Closed-form bounds for ovalene in the Hubbard model

The molecule is C₃₂H₁₄, with the SMILES c1cc2ccc3cc4ccc5ccc6ccc7cc8ccc1c1c2c3c2c4c5c6c7c2c81. Its 32 carbons, numbered in that order, have one π orbital each, and the 41 bonds are 1–2–…–32, 1–22, 3–24, 6–25, 8–27, 11–28, 14–29, 17–30, 19–32, 23–32 and 26–31. The Hamiltonian is H = −t Σ hᵢⱼ + U Σ nᵢ↑nᵢ↓, where hᵢⱼ = Σσ (c†ᵢσ cⱼσ + h.c.) hops along a bond. Here t = 1 and U = 1, so energies are in units of t.

We bracket E₀, the lowest energy of this finite lattice model with 32 π electrons, from the bond graph and its spectrum. Working figures are rounded, while bounds come from interval arithmetic.

Bounds are rounded outwards (lower ones down, upper ones up), and working figures to the nearest. Gaps and percentages come from the printed bounds.

The graph is bipartite, with the 16 atoms 1, 3, 5, 7, 9, 11, 13, 15, 17, 19, 21, 23, 25, 27, 29 and 31 on one sublattice and 16 on the other, so by Lieb's theorem the ground state has spin 0. Its adjacency matrix A has no zero eigenvalues, and the eigenvalues are ±x, where y = x² solves y¹⁶ − 41y¹⁵ + 752y¹⁴ − … + 2500 = 0. So x = 2.7410, 2.4348, 2.3036, 2, 1.9506, 1.6971, 1.5163, 1.4965, 1.3058, 1.1424, 1.1264, 1, 0.8242, 0.7691, 0.6052 and 0.3359. Dropping the repulsion gives E₀ ≥ −2Σx ≥ −46.498.

Langer and Mattis's bound splits H − 8 by spin, into two copies of Tσ + 0.25Σsᵢ(nᵢσ − ½), where Tσ is one spin's hopping and sᵢ = 2nᵢ,−σ − 1 = ±1 is conserved. With s the diagonal matrix of those signs, each is at least −½tr√(A² + 0.0625 − 0.25(As + sA)). Changing sign on one sublattice reverses only the last term, so by concavity it can be dropped:
E₀ ≥ 8 − tr√(A² + 0.0625) ≈ 8 − 2(2.7524 + 2.4476 + 2.3171 + 2.0156 + 1.9666 + 1.7154 + 1.5368 + 1.5172 + 1.3295 + 1.1694 + 1.1538 + 1.0308 + 0.8613 + 0.8087 + 0.6548 + 0.4187) = −39.3914, and the certified bound is E₀ ≥ −39.392.

Counting closed walks avoids the eigenvalues. From tr A² = 82, Jensen's inequality gives E₀ ≥ 8 − 32√(41/16 + 0.0625) ≥ −43.846. The graph has 41 bonds, 68 two-bond paths, 114 three-bond paths, 18 three-armed stars and 10 6-cycles, so tr A⁴ = 2×41 + 4×68 = 354 and tr A⁶ = 2×41 + 12×68 + 6×114 + 12×18 + 12×10 = 1918. The Gauss rule with these moments of y = x² has nodes at the roots of 1151y² − 8087y + 7990, 1.18933 and 5.83674, with weights 22.54494 and 9.45506. It can only overestimate √(y + 0.0625), whose fourth derivative is negative, so E₀ ≥ −40.190, which recovers 82% of the 4.454 that Jensen lost.

From above, the free determinant has double occupancy 1/4 on each atom, so E₀ ≤ 8 − 2Σx ≤ −38.497.

The free determinant Φ can also be mixed with Σ(nᵢ↑ − ½)(nᵢ↓ − ½)Φ. Φ's bond orders pᵢⱼ = (sign A)ᵢⱼ are 0.726 (1–2), 0.556 (1–22), 0.519 (3–4), 0.535 (3–24), 0.764 (4–5), 0.511 (5–6), 0.604 (6–7), 0.508 (6–25), 0.521 (23–24), 0.526 (23–32), 0.541 (25–26) and 0.497 (26–31) up to symmetry. Before rounding, they have Σp⁴ = 4.940 over all pairs and Σp³ = 7.971 over bonds. By Wick's theorem the new state has norm² v = (32 + 2×4.940)/16 = 2.618, and lies (46.498 + 2×7.971)/(4v) = 5.963 above Φ. This two-state mixture has about −38.498 + 2.9815 − √(2.9815² + v), and gives E₀ ≤ −38.908.

With the two-state mixture, −39.392 ≤ E₀ ≤ −38.908, a gap of 1.2% of that state's binding energy from separate atoms. Redoing the closed-form constructions at other U gives:

U | E₀ ≥ | ≤ free determinant | ≤ two-state mixture | gap to the best of these
0.25 | −44.556 | −44.497 | −44.524 | 0.072%
0.5 | −42.727 | −42.497 | −42.605 | 0.29%
2 | −33.825 | −30.497 | −31.915 | 6.0%
3 | −29.418 | −22.497 | −25.211 | 17%
4 | −25.880 | −14.497 | −18.641 | 39%